Bounds from closed walks for the Hubbard model on a chain with four-rings and five sites per cell at n = 1

Spin-½ electrons move on an infinite one-dimensional lattice with sites A, B, C, D and E in each cell. Each cell's bonds, with the far end's cell offset in brackets, are of four types:
  α: A–C, B–D, with t = 1
  β: A–D, with t = 1
  γ: B–C, with t = 1
  δ: B–E, E–C(1), with t = 2
Coordination numbers are 2 for A, D and E, and 3 for B and C.

  H = −Σ_bonds t T_ij + Σ_sites U d_i,

with T_ij = Σ_σ (c†_iσ c_jσ + h.c.), n_i = n_i↑ + n_i↓ and d_i = n_i↑ n_i↓. Here U = 5. There is n = 1 electron per site, and e is the ground-state energy per site. What do closed walks prove about e and ⟨d⟩?

Bounds are rounded outwards (lower ones down, upper ones up). Gaps come from the printed bounds, as does the percentage after “at least”, which is rounded down.

The Langer–Mattis bound. The lattice is bipartite, so averaging over particle–hole conjugation makes every ⟨n_iσ⟩ = ½. Then b_iσ = (2n_i,−σ − 1)c_iσ has {b, b†} = 1 and ⟨{c, b†}⟩ = 0, so c and b obey Pauli's principle as two orbitals would. Since d = (c†b + b†c)/4 + n_σ/2, H is quadratic in them apart from U/4 per site, and a level ε of the hopping matrix gives the block [[ε, 0.625], [0.625, 0]] for each spin. Filling the negative levels gives
  e ≥ 1.25 − avg √(ε² + 1.5625),
where avg is the mean over that matrix's spectrum. The Fermi sea in a staggered magnetic field ±Δ has ⟨d_i⟩ = ¼ − m_i², m_i being its staggered shift of ⟨n_i↑⟩. With |U|m² ≥ 2Δm − Δ²/|U|,
  e ≤ 1.25 + Δ²/5 − avg √(ε² + Δ²).

At wave number k the levels solve ε⁵ − 12ε³ + (8 cos k)ε² + 16ε = 0. Let w count the walks of j steps to each site, weighted by the product of their t. Then Σw², averaged over the start, is M_2j = avg ε^2j.
  From A (and likewise D), by j:
    1: 1 on C, D. Σw² = 2.
    2: 2 on E(−1), A, B. Σw² = 12.
    3: 8 on C; 4 on B(−1), D, E. Σw² = 112.
    4: 24 on E(−1); 20 on B; 12 on A; 8 on C(1); 4 on C(−1), D(−1). Σw² = 1216.
    5: 80 on C; 56 on B(−1), E; 32 on D; 8 on E(−2), A(−1), A(1), B(1). Σw² = 13952.
    6: 272 on E(−1); 224 on B; 128 on C(1); 112 on A; 80 on C(−1); 64 on D(−1); 16 on B(−2), D(1), E(1). Σw² = 164352.
  From B (and likewise C), by j:
    1: 2 on E; 1 on C, D. Σw² = 6.
    2: 6 on B; 4 on C(1); 2 on E(−1), A. Σw² = 60.
    3: 20 on E; 12 on C; 8 on D; 4 on B(−1), A(1), B(1). Σw² = 656.
    4: 60 on B; 48 on C(1); 32 on E(−1); 20 on A; 8 on D(1), E(1); 4 on C(−1), D(−1). Σw² = 7488.
    5: 216 on E; 144 on C; 80 on D; 72 on B(−1), B(1); 56 on A(1); 16 on C(2); 8 on E(−2), A(−1). Σw² = 87680.
    6: 656 on B; 560 on C(1); 432 on E(−1); 224 on A; 176 on E(1); 128 on D(1); 96 on C(−1); 80 on D(−1); 16 on B(−2), A(2), B(2). Σw² = 1044480.
  From E, by j:
    1: 2 on B, C(1). Σw² = 8.
    2: 8 on E; 2 on C, D, A(1), B(1). Σw² = 80.
    3: 20 on B, C(1); 4 on E(−1), A, D(1), E(1). Σw² = 864.
    4: 80 on E; 32 on C, B(1); 24 on D, A(1); 8 on B(−1), C(2). Σw² = 9728.
    5: 216 on B, C(1); 80 on E(−1), E(1); 56 on A, D(1); 8 on C(−1), D(−1), A(2), B(2). Σw² = 112640.
    6: 864 on E; 432 on C, B(1); 272 on D, A(1); 176 on B(−1), C(2); 16 on E(−2), A(−1), D(2), E(2). Σw² = 1330688.
So M_2 = (2 × 2 + 2 × 6 + 8)/5 = 4.8, M_4 = (2 × 12 + 2 × 60 + 80)/5 = 44.8, M_6 = (2 × 112 + 2 × 656 + 864)/5 = 480, M_8 = (2 × 1216 + 2 × 7488 + 9728)/5 = 5427.2, M_10 = 63180.8 and M_12 = 749670.4.

In x = ε², the square root has negative even derivatives and positive odd ones. So Gauss's quadrature overestimates its mean, and Radau's, with an extra node at x = 0, underestimates it.
  One Gauss node, at M_2: e ≥ 1.25 − √(4.8 + 1.5625) ≥ −1.2724.
  One Radau node, at M_4/M_2 = 28/3 with weight M_2²/M_4 = 18/35, and Δ = 1.9: 1.25 + 0.722 − (17/35) × 1.9 − (18/35)√(28/3 + 3.61) gives e ≤ −0.8010.
More nodes are zeros of the orthogonal polynomials P_(j+1) = εP_j − a_j P_(j−1), with a_j = 4.8, 68/15, 145/51, 1545/493, 52292/14935, ≈3.5186. Numbers marked ≈ are rounded from exact fractions, which the later steps use. Each sum is of weight × square root, and its bound is certified from unrounded values.
  Gauss, to M_6: 17x² − 207x + 232 = 0 at 1.248860 and 10.927610; 0.633099 × 1.676711 + 0.366901 × 3.534135 ≈ 2.358202, so e ≥ −1.1083.
  Radau, to M_8, Δ = 1.8: 29x² − 444x + 1244 = 0 at 3.69220 and 11.61814; 0.33119 × 1.80000 + 0.37476 × 2.63291 + 0.29405 × 3.85463 ≈ 2.71631, so e ≤ −0.8183.
  Gauss, to M_10: 515x³ − 9688x² + 44048x − 24608 = 0 at 0.64778, 6.12938 and 12.03450; 0.50270 × 1.48670 + 0.25577 × 2.77342 + 0.24153 × 3.68741 ≈ 2.34734, so e ≥ −1.0974.
  Radau, to M_12, Δ = 1.8: 769x³ − 17172x² + 107200x − 152816 = 0 at 2.02005, 7.97512 and 12.33513; 0.25156 × 1.80000 + 0.34087 × 2.29348 + 0.21011 × 3.34890 + 0.19746 × 3.94653 ≈ 2.71751, so e ≤ −0.8195.
Walks of 16 steps give −1.0956 ≤ e ≤ −0.8195, and of 24 or 32 steps give −1.0952 ≤ e ≤ −0.8196, in <0.1 s. By Radau's rule the lower formula is at most −1.0951.

Anderson's bound instead spreads one cell of H − μN over equivalent terms of an operator h on the sites A0 B0 C0 D0 E0 C1, numbered from 1, and takes its lowest level over all particle numbers. Sites are named by position, so B1 is site B of cell 1. The best weights, at μ = 2.5, round to
  h = −0.63 T_13 − 1.37 T_24 − T_14 − T_23 − 2.53 T_25 − 1.47 T_56 + 5.01 d_1 + 4.99 d_4 + 8.83 d_2 − 0.85 d_3 + 2.02 d_6 + 5 d_5 − 2.5 n_1 − 2.5 n_4 − 4.41 n_2 + 0.42 n_3 − 1.01 n_6 − 2.5 n_5.
With 0, 1, 2, … electrons the lowest levels are about 0.00, −6.71, −11.40, −14.55, −16.78, −17.657, −17.659, −17.666, −16.79, −14.55, −11.41, −6.72, 0.00. The proved minimum gives e ≥ [−17.6661 + 2.5 × 5]/5 ≥ −1.0333. A separate certificate, not shown, has less rounded coefficients, and its own minimum over all particle numbers gives −1.0319.
Below, U varies, and the best bounds' gap is relative to |upper bound|.
U | Langer–Mattis | cluster | upper bound | gap
1.25 | −1.5658 | −1.5810 | −1.4981 | 4.5%
2.5 | −1.3775 | −1.3631 | −1.2232 | 11%
5 | −1.0952 | −1.0319 | −0.8196 | 26%
10 | −0.7529 | −0.6397 | −0.4592 | 39%
20 | −0.4428 | −0.3398 | −0.2372 | 43%
The cluster is better at U = 2.5, 5, 10 and 20. At large U the two formulas tend to −9.6/|U| and −4.8/|U|.

At U = 5, a matrix-product state of bond dimension 100 improves the upper bound to −0.9558, so at least 49% of the gap between the two 32-step bounds lies on the upper side. Thus −1.0319 ≤ e ≤ −0.9558. The lower bound comes from the separate certificate for the cluster. Since e is concave in U with slope ⟨d⟩, the chord to U = 10 gives ⟨d⟩ ≥ (−0.6397 + 0.9558)/5 ≥ 0.063, and that to U = 1.25 gives ⟨d⟩ ≤ (−0.9558 + 1.5658)/3.75 ≤ 0.163. Uncertified, the lower formula's slope is 0.093, and the best trial state has 0.108.